Which operators carry a lower bound: 6 electrons in 5 orbitals of hydrogen thioperoxide with its H3–O–S–H4 dihedral at 180°

Hydrogen thioperoxide (H₂OS, SMILES OS), turned about its O–S bond so that the dihedral H3–O–S–H4 is 180° (from 103°). Bond lengths in Å: O–S 1.66; O–H3 0.96. We keep 6 electrons in 5 delocalized RHF/6-31G* orbitals, named by their main parts, and freeze the other 20. Filled in the mean field: 1 = σ(O–H3) + σ(O–S) + sp(O), 2 = σ(O–H3) − σ(O–S), 3 = σ(O–S) − sp(O). Empty: 4 = σ*(O–S), 5 = σ*(O–H3).

Let a_p and b_p remove an up and a down electron from orbital p, and E_pq = a_p†a_q + b_p†b_q. Then H = Σ h_pq E_pq + ½ Σ (pq|rs) (E_pq E_rs − δ_qr E_ps) is defined by these rounded integrals, with h_pq = h_qp and (pq|rs) = (qp|rs) = (rs|pq). Any others are set to zero. That can drop small repulsion integrals, apart from their mean field, which we add to h. With that and the rounding, this H is only a model of the active space. Energies are in millihartree.
h11 = −4475, h22 = −3652, h33 = −3624, h44 = −2451, h55 = −2634, h12 = −29, h13 = 85, h14 = −477, h15 = −300, h23 = −63, h24 = 378, h25 = −579, h34 = −402, h35 = −63, h45 = 13
(11|11) = 743, (11|22) = 655, (11|33) = 664, (11|44) = 507, (11|55) = 604, (22|22) = 631, (22|33) = 582, (22|44) = 478, (22|55) = 577, (33|33) = 698, (33|44) = 466, (33|55) = 536, (44|44) = 487, (44|55) = 401, (55|55) = 660
(12|12) = 145, (13|13) = 123, (14|14) = 74, (15|15) = 71, (23|23) = 39, (24|24) = 64, (25|25) = 129, (34|34) = 58, (35|35) = 43, (45|45) = 33
(11|12) = 19, (11|14) = 124, (11|15) = 78, (11|23) = 16, (11|24) = −90, (11|25) = 130, (11|34) = 99, (11|35) = 20, (22|14) = 82, (22|15) = 38, (22|23) = 14, (22|24) = −72, (22|25) = 94, (22|34) = 58, (33|13) = −71, (33|14) = 80, (33|15) = 59, (33|23) = 17, (33|24) = −76, (33|25) = 130, (33|34) = 97, (33|35) = 24, (33|45) = −11, (44|12) = −54, (44|13) = 38, (44|14) = 66, (44|15) = 38, (44|23) = −21, (44|25) = 65, (44|34) = 18, (44|35) = 35, (44|45) = −29, (55|12) = 102, (55|13) = 11, (55|14) = 60, (55|15) = 28, (55|23) = 41, (55|24) = −87, (55|25) = 27, (55|34) = 66, (55|35) = −39, (55|45) = 46
(12|14) = −26, (12|15) = 35, (12|23) = 14, (12|24) = −12, (12|25) = −28, (12|34) = 27, (12|35) = −51, (12|45) = 42, (13|14) = 25, (13|23) = −10, (13|24) = 25, (13|25) = −51, (13|34) = −17, (13|45) = 24, (14|15) = 19, (14|23) = 12, (14|24) = −38, (14|25) = 48, (14|34) = 38, (14|35) = 25, (15|23) = −20, (15|25) = 59, (15|34) = 32, (23|24) = −17, (23|45) = 16, (24|25) = −28, (24|34) = −41, (24|35) = 11, (24|45) = −10, (25|34) = 42, (25|35) = 37, (25|45) = −32, (34|45) = 13, (35|45) = −14

E₀ is the lowest energy of this finite-basis H for 6 electrons with total spin 0. ⟨H⟩ is linear in the moments γ_pq = ⟨E_pq⟩ and Γ(pq|rs) = ⟨E_pq E_rs⟩ − δ_qr γ_ps, the spin-free one- and two-electron reduced density matrices (RDMs). As H is real, we can take the state to be real, with γ_pq = γ_qp and Γ(pq|rs) = Γ(rs|pq) = Γ(qp|sr). Minimizing ⟨H⟩ over all values of the moments that meet a chosen set of necessary conditions is a semidefinite program, and gives a lower bound (the variational 2-RDM method, or bootstrap).

Our operators are the excitations E_pq, the triplet excitations M_pq = √6 b_p†a_q, the singlet pairs S_pq = b_q a_p + b_p a_q, the triplet pairs T_pq = √6 a_q a_p, the hole pairs S† and T†, and c_p = √2 a_p and c†. The square roots only clear fractions. Averaging a state over all directions of its spin leaves γ and Γ unchanged, so we always do so, for trial states too. Then γ and Γ determine the averages of our operators' products. Normal ordering gives
⟨S_pq†S_rs⟩ = Γ(pr|qs) + Γ(ps|qr)
For holes, add 2δ_pq w_rs + 2δ_rs w_pq − δ_ps w_rq − δ_rq w_ps to each Γ(pq|rs), where w = δ − γ.

The N-representability conditions that we impose are:
- Sum rules, two for the number of electrons and one for the total spin: Σ γ_pp = 6, Σ_r Γ(pq|rr) = 5γ_pq and Σ_r Γ(pr|rq) = −γ_pq.
- Box bounds: 0 ≤ γ_pp ≤ 2, 0 ≤ Γ(pp|qq) ≤ 4, and any other γ is within ±1 and Γ within ±2.
- ⟨A†A⟩ ≥ 0 for each single operator A above.
- The square O†O has ⟨O†O⟩ ≥ 0 for every real combination O of the operators in a chosen basis, so that their moment matrix ⟨A†B⟩ is positive semidefinite. It has a block for each type of operator, and the constant 1 counts as type E. Complete blocks give the P (S, T), Q (S†, T†) and G (E, M) conditions.

This H is small enough to diagonalize, so we do that first. To make a trial state, we take the main kets of the exact lowest state, and optimize and round their amplitudes. This trial state, which we don't normalize, gives an upper bound. In its kets, pq creates the singlet pair a_p†b_q† + a_q†b_p†, and pp creates a_p†b_p†.
ψ = 500|11 22 33⟩ − 35|11 33 55⟩ − 25|11 22 44⟩ − 23|11 33 44⟩ − 18|11 23 44⟩ + 14|12 33 55⟩ − 13|11 22 55⟩ − 13|11 25 34⟩ − 13|22 33 44⟩ + 12|11 23 55⟩ + 12|13 22 44⟩ − 11|22 33 55⟩ − 10|12 33 44⟩ − 8|11 22 34⟩ − 8|14 25 33⟩ + 7|11 33 45⟩ + 7|13 22 45⟩ − 6|11 24 35⟩ + 4|11 44 55⟩ − 4|22 33 45⟩ − 3|11 25 33⟩ + 3|33 44 55⟩ − 2|11 22 35⟩ + 2|12 33 45⟩ − 2|13 44 55⟩ + |13 22 55⟩
Its energy is U ≈ −14480.000, and its correlation energy, counted from its first ket, is 40. The orbitals hold 1.99, 1.98, 1.99, 0.02 and 0.02 electrons. By the gap we mean U minus the lower bound, and by a gain or loss a rise or fall of the lower bound. We also use E₀ to judge our progress and decide when to stop.

We start with all 111 operators in the basis. The bound is then −14481.566, and the gap is 1.566. Adding the T1 and T2 conditions as well, ⟨O†O + OO†⟩ ≥ 0 for every cubic O, would leave 0.225. The question is which of our operators the bound needs, if we let the gap grow to a limit of about 4.6. Choices are made before rounding, and ties or very near ties are broken arbitrarily. Gains, losses and computed bounds follow from the rounded gaps, so a very small gain or loss shows as zero. Moments, matrix entries, weights and other diagnostics are each rounded from unrounded values, so they can disagree in the last digits, or show as zero when small. Numbers are computed in floating point unless they are called proved. Proved bounds are rounded outwards, and the windows between them come from the printed numbers, as do percentages. By the minimizer we mean the optimal moments, taken near their analytic centre if they aren't unique.

Leaving aside the smallest blocks:
block | operators | gap without it | gap with no other block
E | 26 | 58.8 | 53.9
M | 25 | 3.95 | 127.1
S | 15 | 2.142 | 3180
S† | 15 | 5.68 | 2652
T | 10 | 1.566 | 13151
T† | 10 | 2.256 | 13090

The dual solution is a certificate: it writes ⟨H⟩ as the bound plus nonnegative terms, such as weighted squares. A term's slack is its value in ψ, so the slacks add up to the gap and show where the bound, or ψ, falls short. In a tight certificate, an operator's square can therefore have a large weight only if the operator nearly annihilates ψ. A certificate's split into squares isn't unique, so squares that we quote in different places can come from different splits.

These are some of the certificate's main squares:
weight | operator | slack
337 | E25 + 0.47 E15 + 0.27 E35 + 0.26 E14 + … | 0.17
221 | E14 − 0.45 E24 + 0.38 E34 + 0.2 E35 + … | 0.11
198 | E12 + 0.5 E45 − 0.39 E44 + 0.47 + … | 0.28
125 | E24 + 0.66 E35 − 0.47 E34 − 0.2 E55 + … | 0.11
111 | T14† − 0.57 T24† + 0.48 T34† + 0.41 T25† + … | 0.08
71 | S11† + 0.48 S22† + 0.31 S33† + 0.22 S14† + … | 0.03
54 | M25 + 0.59 M14 + 0.47 M15 + 0.47 M35 + … | 0.07
33 | M24 − 0.72 M14 − 0.61 M34 − 0.36 M44 + … | 0.05
31 | S55 + 0.42 S44 + 0.09 S45 + 0.09 S22 + … | 0.01
Since E25 takes an electron from the nearly empty σ*(O–H3), it nearly annihilates ψ, and its square averages to only 0.019 there.
Since E14 puts an electron into the nearly full orbital 1, it nearly annihilates ψ, and its square averages to only 0.0064 there.
To see why S55 and S22 go together, note that S55|11 33 55⟩ = S22|11 22 33⟩. These kets have amplitudes −35 and 500 in ψ, so they cancel in S55 + 0.07 S22. Its square averages to 0.015 in ψ, against 0.035 for S55 alone.

We first remove the whole of blocks T, c and c†, which leaves a gap of 1.566. We then try removing each operator in turn, and drop E11, M55, S14, S15, S25, S35, T12† and T13†, which add little. That leaves a gap of 1.576. From here we remove one operator at a time. Removing an operator is like adding an infinite ε to its diagonal entry in the moment matrix. As ε grows, the bound falls at the rate Z, the operator's diagonal entry in the certificate's Gram matrix. But Z shrinks as other operators take over, at first over the range r = −Z/(dZ/dε). So Zr is a rough guide to the loss. It is usually too low, and far too low if the others can't take over fully. One extra solve gives Z and r for every operator, from the interior-point solver's Hessian on the central path at a barrier weight of gap/200. The first time, we try every removal by solving again. After that we try the four with the least Zr, five at random, and those that lost least when last tried. We take the one that loses least, and the tables show it with a random sample of the others that we tried.

Next we remove these, with the gap after each: S34 → 1.582; S24 → 1.587.

With 81 operators left, the gap is 1.587. We try 9 removals, and show 5.
operator | Z | r | Zr | loss
E23 | 15 | 0.0046 | 0.069 | 0.182
M45 | 0.67 | 0.021 | 0.014 | 0.010
S12† | 76 | 0.0013 | 0.10 | 0.079
S22† | 26 | 0.0066 | 0.17 | 1.369
T23† | 1.9 | 0.0072 | 0.014 | 0.009
We remove T23†, which puts a triplet pair into σ(O–H3) − σ(O–S) and σ(O–S) − sp(O).

Next we remove these, with the gap after each: E31 → 1.606; M45 → 1.621.

With 78 operators left, the gap is 1.621. We try 12 removals, and show 6.
operator | Z | r | Zr | loss
1 | 151 | 0.00025 | 0.038 | 0.055
E13 | 15 | 0.0020 | 0.030 | 0.069
E34 | 81 | 0.015 | 1.2 | 3.31
M12 | 6.8 | 0.0032 | 0.022 | 0.022
S45 | 7.1 | 0.0034 | 0.024 | 0.014
S24† | 2.9 | 0.0089 | 0.026 | 0.075
We remove S45, which takes a singlet pair from σ*(O–S) and σ*(O–H3). That makes E44 matter more: its loss rises from 0.507 to 0.831.

Next we remove these, with the gap after each: S23 → 1.643; M12 → 1.663.

With 75 operators left, the gap is 1.663. We try 10 removals, and show 5.
operator | Z | r | Zr | loss
M21 | 2.0 | 0.023 | 0.046 | 0.058
M54 | 0.71 | 0.030 | 0.021 | 0.024
S12 | 0.030 | 0.73 | 0.022 | 0.027
S13 | 0.023 | 1.1 | 0.025 | 0.040
T35† | 31 | 0.0063 | 0.20 | 0.146
We remove M54, which moves an electron from σ*(O–S) to σ*(O–H3) and flips its spin.

Next we remove these, with the gap after each: S12 → 1.716; E22 → 1.758.

With 72 operators left, the gap is 1.758. We try 10 removals, and show 7.
operator | Z | r | Zr | loss
E23 | 21 | 0.0062 | 0.13 | 0.469
E24 | 177 | 0.043 | 7.6 | 3.48
E53 | 0.48 | 1.5 | 0.72 | 1.51
M22 | 3.2 | 0.011 | 0.035 | 0.087
M31 | 12 | 0.0075 | 0.090 | 0.096
M44 | 4.0 | 0.010 | 0.040 | 0.046
T45† | 0.0090 | 4.2 | 0.038 | 0.054
We remove M44, which flips the spin in σ*(O–S).

Next we remove these, with the gap after each: S13 → 1.851; M21 → 1.904; M11 → 1.927; M33 → 1.941; M32 → 2.022.

With 66 operators left, the gap is 2.022. We try 11 removals, and show 7.
operator | Z | r | Zr | loss
E32 | 25 | 0.0055 | 0.14 | 0.627
M22 | 2.5 | 0.014 | 0.035 | 0.092
M23 | 0.68 | 0.046 | 0.031 | 0.057
M31 | 2.0 | 0.022 | 0.044 | 0.078
S23† | 34 | 0.0078 | 0.27 | 0.345
S24† | 3.4 | 0.010 | 0.034 | 0.159
T35† | 39 | 0.015 | 0.59 | 0.498
We remove M23, which moves an electron from σ(O–S) − sp(O) to σ(O–H3) − σ(O–S) and flips its spin.

Next we remove M22, which leaves a gap of 2.163.

With 64 operators left, the gap is 2.163. We try 12 removals, and show 8.
operator | Z | r | Zr | loss
1 | 35 | 0.0030 | 0.11 | 0.335
E23 | 22 | 0.0077 | 0.17 | 0.439
E54 | 22 | 0.0084 | 0.18 | 6.12
M31 | 1.5 | 0.031 | 0.047 | 0.079
S11 | 0.043 | 2.0 | 0.086 | 0.162
S44 | 10 | 0.034 | 0.34 | 0.703
S11† | 106 | 0.0078 | 0.83 | 6.44
S34† | 33 | 0.0076 | 0.25 | 1.53
We remove M31.

Next we remove these, with the gap after each: M13 → 2.326; T45† → 2.394.

With 61 operators left, the gap is 2.394. We try 9 removals, and show 6.
operator | Z | r | Zr | loss
E13 | 20 | 0.0035 | 0.070 | 0.594
M34 | 29 | 0.015 | 0.44 | 0.82
S11 | 0.045 | 2.0 | 0.090 | 0.171
S15† | 96 | 0.0029 | 0.28 | 1.85
S24† | 7.6 | 0.010 | 0.076 | 0.283
T34† | 63 | 0.018 | 1.1 | 1.49
We remove S11.

Next we remove S24†, which leaves a gap of 2.851.

With 59 operators left, the gap is 2.851. We try 16 removals, and show 7.
operator | Z | r | Zr | loss
1 | 45 | 0.0030 | 0.14 | 0.62
E33 | 12 | 0.013 | 0.16 | 0.72
E45 | 34 | 0.012 | 0.41 | 3.48
M15 | 50 | 0.0052 | 0.26 | 0.57
S33 | 0.084 | 2.0 | 0.17 | 0.30
S23† | 42 | 0.011 | 0.46 | 0.37
S33† | 59 | 0.018 | 1.1 | 248.5
We remove S33, which takes a singlet pair from σ(O–S) − sp(O).
The new minimizer has Γ(45|45) = −0.0026 (0.005 in ψ; coefficient 33 in ⟨H⟩, counting every term with this moment), Γ(35|35) = −0.074 (−0.051 in ψ; coefficient 43 in ⟨H⟩), Γ(34|34) = −0.122 (−0.099 in ψ; coefficient 58 in ⟨H⟩), Γ(22|22) = 1.97, Γ(23|23) = 0.01, Γ(24|24) = −0.100, Γ(25|25) = −0.151, Γ(33|33) = 1.97, Γ(44|44) = 0.021 and Γ(55|55) = 0.018. For O = S55 + 0.9 S44 + 0.1 S22 + 0.1 S33,
⟨O†O⟩ = 2Γ(55|55) + 1.62Γ(44|44) + 0.02Γ(22|22) + 0.02Γ(33|33) + 3.6Γ(45|45) + 0.4Γ(25|25) + 0.4Γ(35|35) + 0.36Γ(24|24) + 0.36Γ(34|34) + 0.04Γ(23|23) = 0.149 (diagonal) − 0.179 (cross terms) = −0.030, against 0.018 in ψ.

With 58 operators left, the gap is 3.15. We try 10 removals, and show 5.
operator | Z | r | Zr | loss
1 | 40 | 0.0036 | 0.14 | 0.52
E13 | 29 | 0.0036 | 0.10 | 0.66
S22 | 0.13 | 1.3 | 0.17 | 0.25
S55† | 0.73 | 1.9 | 1.4 | 3.13
T35† | 20 | 0.012 | 0.24 | 0.37
We remove S22, which takes a singlet pair from σ(O–H3) − σ(O–S).
The new minimizer has Γ(45|45) = −0.014 (0.005 in ψ; coefficient 33 in ⟨H⟩), Γ(22|22) = 1.97, Γ(24|24) = −0.11, Γ(25|25) = −0.16, Γ(44|44) = 0.020 and Γ(55|55) = 0.017. For O = S55 + 0.8 S44 + 0.1 S22,
⟨O†O⟩ = 2Γ(55|55) + 1.28Γ(44|44) + 0.02Γ(22|22) + 3.2Γ(45|45) + 0.4Γ(25|25) + 0.32Γ(24|24) = 0.034 + 0.026 + 0.039 − 0.045 − 0.064 − 0.035 = −0.045, against 0.029 in ψ.

Next we remove these, with the gap after each: S44 → 3.40; S55 → 3.40; T35† → 3.70.

With 54 operators left, the gap is 3.70. We try 11 removals, and show 7.
operator | Z | r | Zr | loss
E23 | 28 | 0.0080 | 0.22 | 2.31
E33 | 14 | 0.012 | 0.17 | 0.63
M15 | 62 | 0.0088 | 0.55 | 0.77
S12† | 113 | 0.0062 | 0.70 | 89.4
S13† | 195 | 0.011 | 2.1 | 166.9
S23† | 41 | 0.011 | 0.45 | 0.41
S25† | 20 | 0.0084 | 0.17 | 0.57
We remove S23†, which puts a singlet pair into σ(O–H3) − σ(O–S) and σ(O–S) − sp(O). That makes E33 matter more: its loss rises from 0.63 to 13.60.
The new minimizer has Γ(33|35) = −0.016 (−0.008 in ψ; coefficient 48 in ⟨H⟩) and Γ(23|35) = 0.001 (0.009 in ψ; coefficient 0 in ⟨H⟩). For A = S33†, B = S23†, C = S35† and D = S22†,
⟨A†A⟩ = 4 − 4γ33 + 2Γ(33|33) = 0.022
⟨A†B⟩ = −2γ23 + 2Γ(23|33) = −0.0132, ⟨B†B⟩ = 2 − γ22 − γ33 + Γ(22|33) + Γ(23|32) = 0.016
⟨A†C⟩ = −2γ35 + 2Γ(33|35) = −0.0021, ⟨B†C⟩ = −γ25 + Γ(23|35) + Γ(25|33) = −0.0081, ⟨C†C⟩ = 2 − γ33 − γ55 + Γ(33|55) + Γ(35|53) = 0.006
⟨A†D⟩ = 2Γ(23|23) = 0.024, ⟨B†D⟩ = −2γ23 + 2Γ(22|23) = 0, ⟨C†D⟩ = 2Γ(23|25) = 0.001, ⟨D†D⟩ = 4 − 4γ22 + 2Γ(22|22) = 0.040
So O = A + 0.9B + 0.9C − 0.6D has ⟨O†O⟩ = −0.016, against 0.011 in ψ.

Every removal that we try now would take the gap past our limit, so we stop. A check of all the removals shows that the cheapest, of S45†, would raise it to 4.67. We end with these 53 operators, for which the bound is −14484.11 and the gap is 4.11:
Block E: all but E11, E22 and E31
Block M: M14, M15, M24, M25, M34, M35, M41, M42, M43, M51, M52, M53
Block S†: all but S23† and S24†
Block T†: T14†, T15†, T24†, T25†, T34†

Losses don't add. Two operators that can stand in for each other lose more together than the sum, and two that need each other lose less. We try a random 40 of the 983 pairs that share an orbital or a block. These are the three that lose most relative to the sum, the two that lose least, and three more at random:
A | B | without A | without B | without both
E15 | E43 | 9.25 | 12.91 | 18.94
E21 | S22† | 8.86 | 2.89 | 302
E33 | E44 | 13.60 | 318 | 593
E41 | E44 | 5.86 | 318 | 324
E43 | S35† | 12.91 | 12.69 | 22.91
M14 | S45† | 1.35 | 0.56 | 2.92
M14 | T15† | 1.35 | 0.75 | 2.20
M53 | S33† | 1.38 | 248.9 | 252.6

The sum-of-squares certificate for the conditions that we chose, rounded to rational numbers and verified in exact arithmetic, proves E₀ ≥ −14484.12. These are some of its main squares:
weight | operator | slack
316 | E25 + 0.54 E15 + 0.33 E14 − 0.31 + … | 0.43
202 | E14 − 0.47 E24 + 0.34 E34 + 0.13 E12 + … | 0.20
152 | E24 + 0.48 E35 + 0.37 E44 − 0.3 E32 + … | 0.42
87 | S11† + 0.45 S22† + 0.27 S33† + 0.27 S14† + … | 0.25
51 | M25 + 0.76 M35 + 0.63 M14 + 0.15 M34 + … | 0.07
26 | M24 − 0.8 M34 − 0.75 M14 + 0.42 M35 + … | 0.04

With the trial state, we have proved −14484.12 ≤ E₀ ≤ −14480.00, a window of 4.12, or 10% of ψ's correlation energy. Our earlier diagonalization gave E₀ ≈ −14480.21, so the lower bound is off by 3.91 and the upper by 0.21.